Weighted clusters for the spin-1/2 ring-exchange model on the kagome lattice with centred hexagons, J = (0.6, 1), K = 0.2

Spins 1/2 sit on the infinite kagome lattice with centred hexagons. Its 2D cell has four sites (A1 to A3, B), and A2(0,1) is A2 shifted by (0,1) cells. Each cell's twelve bonds form two symmetry classes:
class 1, J₁ = 0.6: A1–A2, A1–A2(0,1), A1–A3, A1–A3(−1,1), A2–A3, A2–A3(−1,0) (making a connected net)
class 2, J₂ = 1: A1–B, A1–B(−1,0), A2–B(−1,0), A2–B(0,−1), A3–B, A3–B(0,−1) (spokes, making a connected net)
H = Σ J Sᵢ·Sⱼ + K Σ R counts each bond once, with K = 0.2 and ħ = 1. Each cell has a term R on the rings A1–A2–A3(−1,0)–B(−1,0), A1–A2–B(−1,0)–A3(−1,1), A1–A2(0,1)–A3(0,1)–B, A1–A2(0,1)–B–A3, A1–A3(−1,1)–A2(−1,1)–B(−1,0) and A1–A3–A2(1,0)–B. It is the cyclic permutation of the four spins plus its inverse. Bound the ground-state energy per site, e.

Bounds are rounded outwards (lower ones down, upper ones up), and a tiny safety margin can shift even round values. Unless stated otherwise, gaps and percentages come from the printed numbers.

Let c₁, c₂ be the means of ⟨S·S⟩ over each class and r that of ⟨R⟩ over the rings. Then e = 0.9 c₁ + 1.5 c₂ + 0.3 r. One bond has S·S = −3/4, 1/4 at total spin 0, 1, with levels −0.45, 0.15 in class 1; −0.75, 0.25 in class 2. R lies between −2 and 2. Term by term, e ≥ −(3/2) × 0.45 − (3/2) × 0.75 − (3/2) × 0.4 = −2.4000.

Any state bounds e from above. These repeat a unit along the given cell vectors, perhaps with commuting or disjoint gates on top, so that interval arithmetic can evaluate them on the infinite lattice.
optimized unit | repeated by | e ≤
four unentangled spins | (1,0) (0,1) | −0.2769
one 16-site cluster | (2,0) (0,2) | −0.4817
one 16-site cluster joined by three 4-site gates | (2,0) (0,2) | −0.4933

For Anderson's cluster bound, spread one cell's total couplings, 3.6 for c₁, 6 for c₂ and 1.2 for r, over the matching terms in a cluster, to make an operator W. Averaged over its symmetry copies, ⟨W⟩ = 4e in the ground state, so e ≥ λ/4 for its lowest eigenvalue λ. The weights can be tuned, and other terms added with weights that cancel over equivalent places, since neither changes that average. These are six of 47 clusters tried with tuned weights, each the best trade-off of bound and simplicity in its size range, except V, picked as a weaker contrast:
I, a triangle with two of its nine neighbours: A1, A3, B, A2(1,0), A2(0,1)
II, B with its six neighbours: B, A1, A3, A1(1,0), A2(1,0), A2(0,1), A3(0,1)
III, a class-2 bond with its eight neighbours and one further site: A1, B, A1(1,0), B(−1,0), B(1,0), A3, A2(0,1), A2, A3(−1,1), A2(1,0), A3(0,1)
IV, A1 with its six neighbours and six further sites: A1, B, B(−1,0), A1(1,0), A1(−1,0), A2, A3, A2(0,1), A3(−1,1), A2(1,0), A3(−1,0), A3(0,1), A2(−1,1)
V, B with its six neighbours and six further sites: B, A1, A3, A1(1,0), A2(1,0), A2(0,1), A3(0,1), A2, A1(0,1), A3(1,0), A1(1,−1), A2(1,1), A3(−1,1)
VI, A1 with its six neighbours and eight further sites: A1, B, B(−1,0), A2, A3, A2(0,1), A3(−1,1), B(0,−1), B(−1,1), A1(1,0), A1(−1,0), A2(1,0), A3(−1,0), A3(0,1), A2(−1,1)

The table has certified lower bounds on e, with the number of free weights in brackets. The gap is from a row's best bound to the best trial state's energy, relative to 0.5683, that state's depth below the infinite-temperature energy 0.075.
cluster | sites | bonds by class | equal weights | tuned weights | added pair terms | added four-site terms | gap | seconds
I | 5 | 3+4 | −1.0071 | −0.9601 (2) | none free | −0.9601 (3) | 82% | <0.1
II | 7 | 6+6 | −0.7037 | none free | none free | none free | 37% | <0.1
III | 11 | 10+10 | −0.7919 | −0.6723 (14) | −0.6656 (26) | not run | 30% | 2
IV | 13 | 14+12 | −0.6895 | −0.6417 (9) | −0.6328 (15) | not run | 25% | 1
V | 13 | 18+6 | −0.7714 | −0.6901 (1) | −0.6901 (2) | −0.6765 (5) | 32% | 1
VI | 15 | 14+16 | −0.7170 | −0.6397 (10) | −0.6297 (22) | not run | 24% | 16
On VI, tuned weights close 35% of the gap from −0.7170 and added pair terms 4.5%. The 11 sites of III beat the 13 of V by 0.0109.

Number the sites of IV from 1 to 13. Each row's terms share its weight evenly.
for | terms | equal weight | mean in a ground state of that W | tuned weight
c₁ | 1–6, 1–7, 1–8, 1–9 | 36/35 | −0.058 | 2.01
c₁ | 4–10, 4–12, 5–11, 5–13 | 36/35 | −0.209 | 0.67
c₁ | 6–7, 8–9 | 18/35 | −0.291 | 0.26
c₁ | 6–11, 7–10, 8–12, 9–13 | 36/35 | −0.107 | 0.66
c₂ | 1–2, 1–3 | 1 | −0.167 | 1.55
c₂ | 2–4, 3–5 | 1 | −0.121 | 0.88
c₂ | 2–7, 2–8, 3–6, 3–9 | 2 | −0.172 | 2.01
c₂ | 2–10, 2–12, 3–11, 3–13 | 2 | −0.118 | 1.56
r | 1–6–3–9, 1–8–2–7 | 0.2 | −0.667 | 0.22
r | 1–6–11–3, 1–7–10–2, 1–8–12–2, 1–9–13–3 | 0.4 | −0.861 | 0.6
r | 4–10–7–2, 4–12–8–2, 5–11–6–3, 5–13–9–3 | 0.4 | −1.373 | 0.32
r | 4–10–2–12, 5–13–3–11 | 0.2 | −1.648 | 0.06
Equal weights let r be −1.648 on 4–10–2–12 but −0.667 on the equivalent 1–6–3–9. Tuning gives these two terms the weights 0.030 and 0.11, and both means become −1.003 in a mixture of the tuned W's lowest states. For total Sᶻ = 1/2, 3/2, 5/2, 7/2, 9/2, W's lowest levels are −2.5671, −2.5625, −2.4483, −2.1909, −1.6367, and no other sector goes below the least of them. With these rounded weights, interval Cholesky factorization proves W ≥ −2.5671, so e ≥ −0.6418. The table's −0.6417 comes from a separate certificate, with the weights tuned to seven decimals.

That optimum still tells apart operators that the lattice makes equivalent. Added terms equalize the sets (a) and (b) in turn, each the best of up to four tried, using four of the six further free weights.
set | added terms | mean just before its turn | weight
(a) | S·S on 1–10, 1–11, 1–12, 1–13 | 0.008 | 0.7
(a) | S·S on 4–7, 4–8, 5–6, 5–9 | −0.018 | −0.13
(a) | S·S on 6–9, 7–8 | −0.067 | −0.39
(a) | S·S on 10–12, 11–13 | −0.106 | −0.18
(b) | S·S on 1–4, 1–5 | 0.005 | 0.41
(b) | S·S on 6–13, 7–12, 8–10, 9–11 | −0.094 | −0.41
The twelve earlier weights are now 2.07, 0.81, 0.09, 0.63, 1.91, 0.89, 1.49, 1.71, 0.3, 0.53, 0.29, 0.08. With this rounding, W ≥ −2.5318, so e ≥ −0.6330, a gain of 0.0088. With unrounded weights, the two steps bring 42% and 58% of the gain. The table's −0.6328 comes from a separate certificate, with all 15 free weights tuned to seven decimals.

The best lower bound is the table's entry for VI with added pair terms, whose certificate isn't printed. So −0.6297 ≤ e ≤ −0.4933, which is 0.2164 to 0.3528 below the unentangled state's −0.2769. Diagonalizing 20 sites with periods (2,−3) (1,1) gives an uncertified −0.5558.
uncertified mean | optimum of cluster VI | best trial state | difference × coefficient in e
c₁ | −0.1065 | −0.0807 | 0.0232
c₂ | −0.1570 | −0.1632 | −0.0093
r | −0.9944 | −0.5864 | 0.1224
The last column adds up to 0.1363, which differs from cluster VI's gap of 0.1364 owing to rounding.

Retuning cluster IV, without added terms, at other values of K gives these bounds, beside its uncertified means:
K | e ≥ | c₁ | c₂ | r
−0.4 | −0.7501 | −0.17 | −0.13 | 0.67
−0.2 | −0.6098 | −0.20 | −0.21 | 0.42
0 | −0.4884 | −0.20 | −0.21 | 0.38
0.4 | −0.9586 | −0.11 | −0.14 | −1.09
0.6 | −1.2884 | −0.10 | −0.13 | −1.11
1 | −1.9570 | −0.09 | −0.13 | −1.12
Used as a trial state at another K, the original ground state has energy e + (1.5 r)(K − 0.2), which can't be below that row's bound. Since e ≤ −0.4933, K = 1 gives r ≥ (−1.9570 + 0.4933)/1.2 ≥ −1.220 and K = 0 gives r ≤ (−0.4884 + 0.4933)/(−0.3) ≤ −0.016.